Classical Heisenberg spins on the chain, with J₁, J₂ and J₃

The infinite chain has a site at every integer x, and R is the distance between two sites. Each site has a classical unit vector S in three dimensions, and H = Σ J Sᵢ·Sⱼ, counting each pair once, with couplings labelled by symmetry class.

class | R² | example | pairs per site
1 | 1 | 0 to 1 | 1
2 | 4 | 0 to 2 | 1
3 | 9 | 0 to 3 | 1

Bound the ground-state energy per site, E₀, for (J₁, J₂, J₃) = (6, 3, −2), (3, 1, 1), (−6, 3, 1) and (12, 11, 12).

Decimal bounds are rounded outwards (lower ones down, upper ones up). Gaps come from the printed bounds.

The Luttinger–Tisza method relaxes |S| = 1 on every site to ⟨|S|²⟩ = 1 on average. The energy is then a quadratic form in Fourier modes, so E₀ ≥ min λ(k), where λ is Λ = ½ Σ J e^(ik·r), summed over the separations r. Here k·r = ux.
Λ = J₁ cos u + J₂ cos 2u + J₃ cos 3u

Symmetric points of the zone give:
k₁ = 0°: J₁ + J₂ + J₃
k₂ = 180°: J₂ − J₁ − J₃

For (6, 3, −2), in terms of each class's mean C = ⟨Sᵢ·Sⱼ⟩, the energy per site is E = 6C₁ + 3C₂ − 2C₃ ≥ −11. A squared sum of the spins a, b, c, … of a cluster is never negative, and averaging it over the cluster's symmetry images constrains these means. Brackets give the classes of its pairs. Elaborate squares can do better than simple ones, but are listed only where they match the best bound from λ.
On the straight row a at 0, b at 1, c at 2 [ab, bc in class 1; ac in 2], L₁ = ⟨|a + b + c|²⟩ = 3 + 4C₁ + 2C₂ ≥ 0. So E + 13/2 = (3/2)L₁ + 2(1 − C₃) ≥ 0.
In floating point, λ = 7, −1 at the symmetric points. Along k = q, with t = cos q, λ = −8t³ + 6t² + 12t − 3, which is least at t = −1/2. The least found is −13/2, at k = 120°.
Coplanar spins at azimuth k·r on the site at r, with k = 120°, all at polar angle 90° (as whenever none is given), have C = (−1/2, −1/2, 1) and E = −13/2. So E₀ = −13/2. Relative to the size of the upper bound, the gaps were 69% (bonds) and 0 (squares). The lower bound used only ⟨|S|²⟩ = 1, so it holds for every mode. The uniform mode has eigenvalue 7, so at magnetization M, E ≥ −13/2 + (27/2)M², and a field h ≥ 27, which adds −hM, saturates the spins.

For (3, 1, 1), E = 3C₁ + C₂ + C₃ ≥ −5.
On the straight row a at 0, b at 1, c at 3 [ab in 1; bc in 2; ac in 3], ⟨|2a + b + c|²⟩ = 6 + 4C₁ + 2C₂ + 4C₃, so L₂ = 3 + 2C₁ + C₂ + 2C₃ ≥ 0.
On the sites of L₁, ⟨|a + 2b + c|²⟩ = 6 + 8C₁ + 2C₂, so L₃ = 3 + 4C₁ + C₂ ≥ 0. So E + 3 = (1/2)L₂ + (1/2)L₃ ≥ 0.
Here λ = 5, −3 at the symmetric points. The least found is −3, at k₂.
Collinear spins with k = 180° have C = (−1, 1, −1) and E = −3. So E₀ = −3. The gaps were 67% (bonds) and 0 (squares).

For (−6, 3, 1), E = −6C₁ + 3C₂ + C₃ ≥ −10.
On the sites of L₁, L₄ = ⟨|a − b + c|²⟩ = 3 − 4C₁ + 2C₂ ≥ 0. So E + 11/2 = (3/2)L₄ + (1 + C₃) ≥ 0.
Here λ = −2, 8 at the symmetric points. Along k = q, with t = cos q, λ = 4t³ + 6t² − 9t − 3, which is least at t = 1/2. The least found is −11/2, at k = 60°.
Coplanar spins with k = 60° have C = (1/2, −1/2, −1) and E = −11/2. So E₀ = −11/2. The gaps were 82% (bonds) and 0 (squares).

For (12, 11, 12), E = 12C₁ + 11C₂ + 12C₃ ≥ −35.
On the straight row a at −1, b at 0, c at 1, d at 2 [ab, bc, cd in 1; ac, bd in 2; ad in 3], ⟨|a + b + c + d|²⟩ = 4 + 6C₁ + 4C₂ + 2C₃, so L₅ = 2 + 3C₁ + 2C₂ + C₃ ≥ 0.
On the sites of L₂, ⟨|a + b + 2c|²⟩ = 6 + 2C₁ + 4C₂ + 4C₃, so L₆ = 3 + C₁ + 2C₂ + 2C₃ ≥ 0. So E + 35/2 = (13/4)L₅ + (9/4)L₆ + (17/4)(1 + C₃) ≥ 0.
Here λ = 35, −13 at the symmetric points. Along k = q, with t = cos q, λ = 48t³ + 22t² − 24t − 11, which is least at t = 0.2831. The least found is −14.9421, at k = 73.6°. A grid of N steps along each reciprocal period misses at most B(2π/N)²/8, where B sums bounds on Λ's second derivatives in those phases. With B = 164, the grids N = 8, 64, 8192 (refined only where needed, in interval arithmetic) have the least λ = −13, −14.9389, −14.9421, and so prove E₀ ≥ −25.7, −15.14, −14.9422.
Coplanar spins with k = 73.6° have C = (0.282341, −0.840567, −0.756995) and E ≤ −14.9420. So −14.9422 ≤ E₀ ≤ −14.9420. The gaps were 134% (bonds), 17% (squares) and 0.0013% (Luttinger–Tisza, all from the grid and rounding).